The order of levels in a well with an algebraic tail in three dimensions

(a) A particle in three dimensions has H = −∇² + V with V = −12/(1 + r²) (ħ²/2m = 1). Let E(n, ℓ) be the level with n radial nodes and angular momentum ℓ ≥ 0. Place E(1, 0) among the nodeless levels E(0, ℓ).
(b) As in (a), with V = −36/(1 + r²).

Bounds are rounded outwards (lower ones down, upper ones up). Percentages come from the rounded numbers as printed.

(a) Sector ℓ = 0. Here ∇²ψ = ψ″ + 2ψ′/r, with weight r². Put y = 1/(1 + r²) ∈ (0, 1], so that y′ = −2ry², r² = 1/y − 1 and V = −12y. Let ξ = P exp(−∫W dr) have one node. States that vanish at ξ's node form a subspace of codimension one, on which Barta's argument works on each side, so E(1, 0) ≥ inf U with U = Hξ/ξ = V + div W − W² + (2WP′ − ∇²P)/P and div W = W′ + 2W/r. W is chosen to cancel the pole, and primes mean d/dr. Take P = y − 1/2 and W = r(29y/12 − 17y²/6). Then
  2WP′ − ∇²P = −35y²/3 + 29y³ − 34y⁴/3 = (70y²/3 − 34y³/3)(y − 1/2)
  V + div W − W² = −2221y/144 + 3917y²/144 − 595y³/18 + 289y⁴/36
  U = −2221y/144 + 7277y²/144 − 799y³/18 + 289y⁴/36
  U + 36/25 = (y − 1/5)²[(1 − y)(663/20 − 289y/36) + 317/12800] + (7267/12800)(y − 29/65)² ≥ 0
so E(1, 0) ≥ −36/25 = −1.44.

Take φ = y and the orthogonal χ = (y − 1/4)φ. Matrix elements are taken as (g, Hh) = ∫(g′h′ + Vgh). Averaging over the normalized φ², ⟨yⁿ⁺¹⟩/⟨yⁿ⟩ = (2n + 1)/(2(n + 2)), so ⟨y⟩ = 1/4, ⟨y²⟩ = 1/8, ⟨y³⟩ = 5/64 and ⟨y⁴⟩ = 7/128. Then
  (φ, Hφ) = ⟨−8y − 4y²⟩ = −2 − 1/2 = −5/2
  (φ, Hχ) = ⟨2y − 3y² − 8y³⟩ = 1/2 − 3/8 − 5/8 = −1/2
  (χ, Hχ) = ⟨−y/2 + 7y²/4 + 8y³ − 16y⁴⟩ = −1/8 + 7/32 + 5/8 − 7/8 = −5/32
  ‖χ‖² = ⟨1/16 − y/2 + y²⟩ = 1/16 − 1/8 + 1/8 = 1/16
The Ritz values solve (E + 5/2)(E + 5/2) = 4, so E(0, 0) ≤ −9/2 = −4.5 and E(1, 0) ≤ −1/2 = −0.5.

Sector ℓ = 1, where ψ = rf(r) times a harmonic and the weight is r⁴. The state f = y^a has ⟨yⁿ⁺¹⟩/⟨yⁿ⟩ = (4a + 2n − 5)/(2(2a + n)), and kinetic energy 5a(4a − 5)/(2(2a + 1)). So ⟨H⟩ = 5a(4a − 5)/(2(2a + 1)) − 3(4a − 5)/a, which has a minimum near a = 1.88, and a = 2 gives E(0, 1) ≤ 3 − 9/2 = −3/2 = −1.5.

Sector ℓ = 2, where ψ = r²f(r) times a harmonic and the weight is r⁶. Here H ≥ inf U with U = V + div W − W² and div W = W′ + 6W/r. For W = r(9y/2 − 9y² + 10y³),
  div W = 45y/2 − 18y² − 26y³ + 60y⁴ and W² = 81y/4 − 405y²/4 + 252y³ − 351y⁴ + 280y⁵ − 100y⁶
  U = −39y/4 + 333y²/4 − 278y³ + 411y⁴ − 280y⁵ + 100y⁶
  U + 2/5 = (y − 1/10)²[(y − 1/2)²[100(y − 4/5)² + 359/13] + (1058/13)(y − 51/115)²] + 109/10000 + 7y/100 ≥ 0
so E(0, 2) ≥ −2/5 = −0.4.

So E(0, 1) < E(1, 0) < E(0, 2), with −1.440 ≤ E(1, 0) ≤ −0.500, a width of 25% of its numerical height above E(0, 0). Numerically (uncertified), E(1, 0) ≈ −0.9731, E(0, 0) ≈ −4.6780, E(0, 1) ≈ −1.7602 and E(0, 2) ≈ −0.2944.

(b) Sector ℓ = 0. Here ∇²ψ = ψ″ + 2ψ′/r, with weight r². Put y = 1/(1 + r²) ∈ (0, 1], so that y′ = −2ry², r² = 1/y − 1 and V = −36y. Take P = y − 3/4 and W = 4ry. Then
  2WP′ − ∇²P = 24y³ − 18y² = 24y²(y − 3/4)
  V + div W − W² = 24y² − 48y
  U = 48y² − 48y
  U + 12 = 12 − 48y + 48y² = 48(y − 1/2)² ≥ 0
so E(1, 0) ≥ −12.

Take φ = y^(7/3) and the orthogonal χ = (y − 19/28)φ. Averaging over the normalized φ², ⟨yⁿ⁺¹⟩/⟨yⁿ⟩ = (6n + 19)/(2(3n + 14)), so ⟨y⟩ = 19/28, ⟨y²⟩ = 475/952, ⟨y³⟩ = 2945/7616 and ⟨y⁴⟩ = 108965/350336. Then
  (φ, Hφ) = ⟨−128y/9 − 196y²/9⟩ = −608/63 − 3325/306 = −4883/238
  (φ, Hχ) = ⟨608y/63 + 89y²/9 − 280y³/9⟩ = 2888/441 + 42275/8568 − 14725/1224 = −456/833
  (χ, Hχ) = ⟨−2888y/441 − 95y²/28 + 152y³/3 − 400y⁴/9⟩ = −13718/3087 − 45125/26656 + 55955/2856 − 2724125/197064 = −1579869/4291616
  ‖χ‖² = ⟨361/784 − 19y/14 + y²⟩ = 361/784 − 361/392 + 475/952 = 513/13328
The Ritz values solve (E + 4883/238)(E + 9239/966) = 19456/2499, so E(0, 0) ≤ −35285/2346 − √((44966/8211)² + 19456/2499) < −21.18 and E(1, 0) ≤ −35285/2346 + √((44966/8211)² + 19456/2499) < −8.89.

Sector ℓ = 1, where ψ = rf(r) times a harmonic and the weight is r⁴. The state f = y^a has ⟨yⁿ⁺¹⟩/⟨yⁿ⟩ = (4a + 2n − 5)/(2(2a + n)), and kinetic energy 5a(4a − 5)/(2(2a + 1)). So ⟨H⟩ = 5a(4a − 5)/(2(2a + 1)) − 9(4a − 5)/a, which has a minimum near a = 3.11, and a = 3 gives E(0, 1) ≤ 15/2 − 21 = −27/2 = −13.5.

Sector ℓ = 2, where ψ = r²f(r) times a harmonic and the weight is r⁶. Here H ≥ inf U with U = V + div W − W² and div W = W′ + 6W/r. For W = r(7y − 3y²),
  div W = 35y + 5y² − 12y³ and W² = 49y − 91y² + 51y³ − 9y⁴
  U = −50y + 96y² − 63y³ + 9y⁴
  U + 17/2 = 17/2 − 50y + 96y² − 63y³ + 9y⁴ = (y − 5/12)²[(1 − y)(93/2 − 9y) + 23/16] + (1/4)(y − 5/6)² + 1/256 ≥ 0
so E(0, 2) ≥ −17/2 = −8.5.

So E(0, 1) < E(1, 0) < E(0, 2), with −12.00 ≤ E(1, 0) ≤ −8.89, a width of 26% of its numerical height above E(0, 0). Numerically (uncertified), E(1, 0) ≈ −9.487, E(0, 0) ≈ −21.330, E(0, 1) ≈ −13.742 and E(0, 2) ≈ −7.875.